Kambe's coupling scheme for a Heisenberg magnet on a graph of seven sites and ten bonds

Site i has spin sᵢ and spin vector Sᵢ (ħ = 1). Find the lowest eigenvalue E₀, and the fields h at which the magnetization jumps when −hΣᵢ Sᵢᶻ is added, for
  (a) H = S₁·S₂ + 6S₁·S₃ + 3S₁·S₇ + 6S₂·S₃ + 3S₂·S₇ + 3S₃·S₇ + 3S₄·S₇ + 6S₅·S₆ + 3S₅·S₇ + 3S₆·S₇, with all spins 1/2
  (b) H = −2S₁·S₂ + 5S₁·S₃ + 2S₁·S₇ + 5S₂·S₃ + 2S₂·S₇ + 2S₃·S₇ + 2S₄·S₇ + S₅·S₆ + 2S₅·S₇ + 2S₆·S₇, with all spins 1
  (c) H = 2S₁·S₂ + 5S₁·S₃ + 2S₁·S₇ + 5S₂·S₃ + 2S₂·S₇ + 2S₃·S₇ + 2S₄·S₇ − 2S₅·S₆ + 2S₅·S₇ + 2S₆·S₇, with all spins 1/2

(a) Let A = S₁ + S₂, B = A + S₃, C = B + S₄, D = S₅ + S₆, F = C + D, S = F + S₇. Then
  H = S₁·S₂ + 6A·S₃ + 6S₅·S₆ + 3F·S₇ = −(5/2)A² + 3B² + 3D² − (3/2)F² + (3/2)S² − 69/8.
These squares commute, a group of spin p has the square p(p + 1), and only the triangle rule ties their spins. For each spin of each group, keep the least sum of the terms within it, with the spins of its two parts that reach it:
  For A, spin 0 gives 0; 1 gives −5
  For B, spin 1/2 from (1, 1/2) gives −5 + 9/4 = −11/4; 3/2 from (1, 1/2) gives −5 + 45/4 = 25/4
  For C, spin 0 from (1/2, 1/2) gives −11/4; 1 from (1/2, 1/2) gives −11/4; 2 from (3/2, 1/2) gives 25/4
  For D, spin 0 gives 0; 1 gives 6
  For F, spin 0 from (0, 0) gives −11/4; 1 from (1, 0) gives −11/4 − 3 = −23/4; 2 from (1, 1) gives −11/4 + 6 − 9 = −23/4; 3 from (2, 1) gives 25/4 + 6 − 18 = −23/4
  For S, spin 1/2 from (1, 1/2) gives −23/4 + 9/8 = −37/8; 3/2 from (1, 1/2) gives −23/4 + 45/8 = −1/8; 5/2 from (2, 1/2) gives −23/4 + 105/8 = 59/8; 7/2 from (3, 1/2) gives −23/4 + 189/8 = 143/8

So E₀ = −37/8 − 69/8 = −53/4, at total spin 1/2. Minimizing each square separately would give −113/4, 113% too low. The slopes of the lower convex hull of the last line are the fields: the magnetization jumps to 3/2 at h = 9/2, to 5/2 at h = 15/2 and to 7/2 at h = 21/2.

(b) With the same groups,
  H = −2S₁·S₂ + 5A·S₃ + S₅·S₆ + 2F·S₇ = −(7/2)A² + (5/2)B² + (1/2)D² − F² + S² − 5.
The least partial sums are
  For A, spin 0 gives 0; 1 gives −7; 2 gives −21
  For B, spin 0 from (1, 1) gives −7; 1 from (2, 1) gives −21 + 5 = −16; 2 from (2, 1) gives −21 + 15 = −6; 3 from (2, 1) gives −21 + 30 = 9
  For C, spin 0 from (1, 1) gives −16; 1 from (1, 1) gives −16; 2 from (1, 1) gives −16; 3 from (2, 1) gives −6; 4 from (3, 1) gives 9
  For D, spin 0 gives 0; 1 gives 1; 2 gives 3
  For F, spin 0 from (0, 0) gives −16; 1 from (1, 0) gives −16 − 2 = −18; 2 from (2, 0) gives −16 − 6 = −22; 3 from (2, 1) gives −16 + 1 − 12 = −27; 4 from (2, 2) gives −16 + 3 − 20 = −33; 5 from (3, 2) gives −6 + 3 − 30 = −33; 6 from (4, 2) gives 9 + 3 − 42 = −30
  For S, spin 0 from (1, 1) gives −18; 1 from (2, 1) gives −22 + 2 = −20; 2 from (3, 1) gives −27 + 6 = −21; 3 from (4, 1) gives −33 + 12 = −21; 4 from (4, 1) gives −33 + 20 = −13; 5 from (4, 1) gives −33 + 30 = −3; 6 from (5, 1) gives −33 + 42 = 9; 7 from (6, 1) gives −30 + 56 = 26

So E₀ = −21 − 5 = −26, at total spin 2 or 3. Minimizing each square separately would give −68, 162% too low. The magnetization jumps to 4 at h = 8, to 5 at h = 10, to 6 at h = 12 and to 7 at h = 17.

(c) With the same groups,
  H = 2S₁·S₂ + 5A·S₃ − 2S₅·S₆ + 2F·S₇ = −(3/2)A² + (5/2)B² − D² − F² + S² − 21/8.
The least partial sums are
  For A, spin 0 gives 0; 1 gives −3
  For B, spin 1/2 from (1, 1/2) gives −3 + 15/8 = −9/8; 3/2 from (1, 1/2) gives −3 + 75/8 = 51/8
  For C, spin 0 from (1/2, 1/2) gives −9/8; 1 from (1/2, 1/2) gives −9/8; 2 from (3/2, 1/2) gives 51/8
  For D, spin 0 gives 0; 1 gives −2
  For F, spin 0 from (1, 1) gives −9/8 − 2 = −25/8; 1 from (0, 1) gives −9/8 − 2 − 2 = −41/8; 2 from (1, 1) gives −9/8 − 2 − 6 = −73/8; 3 from (2, 1) gives 51/8 − 2 − 12 = −61/8
  For S, spin 1/2 from (1, 1/2) gives −41/8 + 3/4 = −35/8; 3/2 from (2, 1/2) gives −73/8 + 15/4 = −43/8; 5/2 from (2, 1/2) gives −73/8 + 35/4 = −3/8; 7/2 from (3, 1/2) gives −61/8 + 63/4 = 65/8

So E₀ = −43/8 − 21/8 = −8, at total spin 3/2. Minimizing each square separately would give −17, 113% too low. The magnetization jumps to 5/2 at h = 5 and to 7/2 at h = 17/2.